Anticommutation bounds for Ising bonds with mixed axes on a ring of 5 with second-neighbour bonds

With Pauli matrices X, Y, Z on 5 sites, H is the sum of
XᵢXⱼ on i–j = 1–2, 1–4, 1–5, 2–3, 3–4, 3–5, 4–5
ZᵢZⱼ on i–j = 1–3, 2–4, 2–5
Bound its lowest eigenvalue E₀.

Bounds, including those on the stars' eigenvalues, are rounded outwards (lower ones down, upper ones up). Percentages come from the printed bounds.

The 10 terms alone give E₀ ≥ −10×1 = −10. If strings P anticommute in pairs, (Σ cP)² = Σ c². Split H into such groups, and add up their minima:
  X₁X₅ + Z₂Z₅ ≥ −√2
  X₃X₄ + Z₂Z₄ ≥ −√2
  X₃X₅ + Z₁Z₃ ≥ −√2
  the 4 terms left, one by one, ≥ −4
So E₀ ≥ −4×1 − 3×√2 ≥ −8.243.

Halving some terms between two groups does better:
  X₁X₂ + 0.5Z₂Z₅ ≥ −√1.25
  X₁X₄ + 0.5Z₁Z₃ ≥ −√1.25
  X₁X₅ + 0.5Z₁Z₃ ≥ −√1.25
  X₂X₃ ≥ −1
  X₃X₄ + 0.5Z₂Z₄ ≥ −√1.25
  X₃X₅ + 0.5Z₂Z₅ ≥ −√1.25
  X₄X₅ + 0.5Z₂Z₄ ≥ −√1.25
So E₀ ≥ −6×√1.25 − 1 ≥ −7.709.

Or split H into stars, each with half of each of one site's bonds. Their lowest eigenvalues are at least −1.582 for {1,3,4,5} and −1.415 for {2}, so E₀ ≥ −7.743.

From above, take a stabilizer state with X₁X₂ = X₁X₄ = X₁X₅ = X₂X₃ = −1. Then X₃X₄ = X₁X₂·X₁X₄·X₂X₃ = −1, X₃X₅ = X₁X₂·X₁X₅·X₂X₃ = −1 and X₄X₅ = X₁X₄·X₁X₅ = +1 (frustrated). The other 3 terms average 0, as each anticommutes with one of these (Z₁Z₃ with X₁X₂, Z₂Z₄ with X₁X₂, Z₂Z₅ with X₁X₂). So E₀ ≤ −6×1 + 1 = −5.

Diagonalization certifies −5.47514 ≤ E₀ ≤ −5.47513. Relative to that upper bound, the groups are 41% off, the stars 41% and the stabilizer state 8.7%. A moment bound minimizes ⟨H⟩ requiring only ⟨O†O⟩ ≥ 0, for O in the span of 1 and:
  the 15 single Paulis (11 moments after symmetry): E₀ ≥ −8.001, 46% off
  the 10 terms, knowing only which anticommute (Lovász): E₀ ≥ −7.616, 39% off
  the terms, with their true products (14 moments): E₀ ≥ −5.755, 5.1% off
  + all strings on a site or bond (37 moments): E₀ ≥ −5.496, 0.38% off
  + products of touching terms (37 moments): E₀ ≥ −5.47514, <0.001% off
  + products of any two terms (37 moments): E₀ ≥ −5.47514, <0.001% off

Uncertified means of each type of term:
term | Lovász | last relaxation | a ground state
XX | −0.919 | −0.629 | −0.629
ZZ | −0.394 | −0.358 | −0.358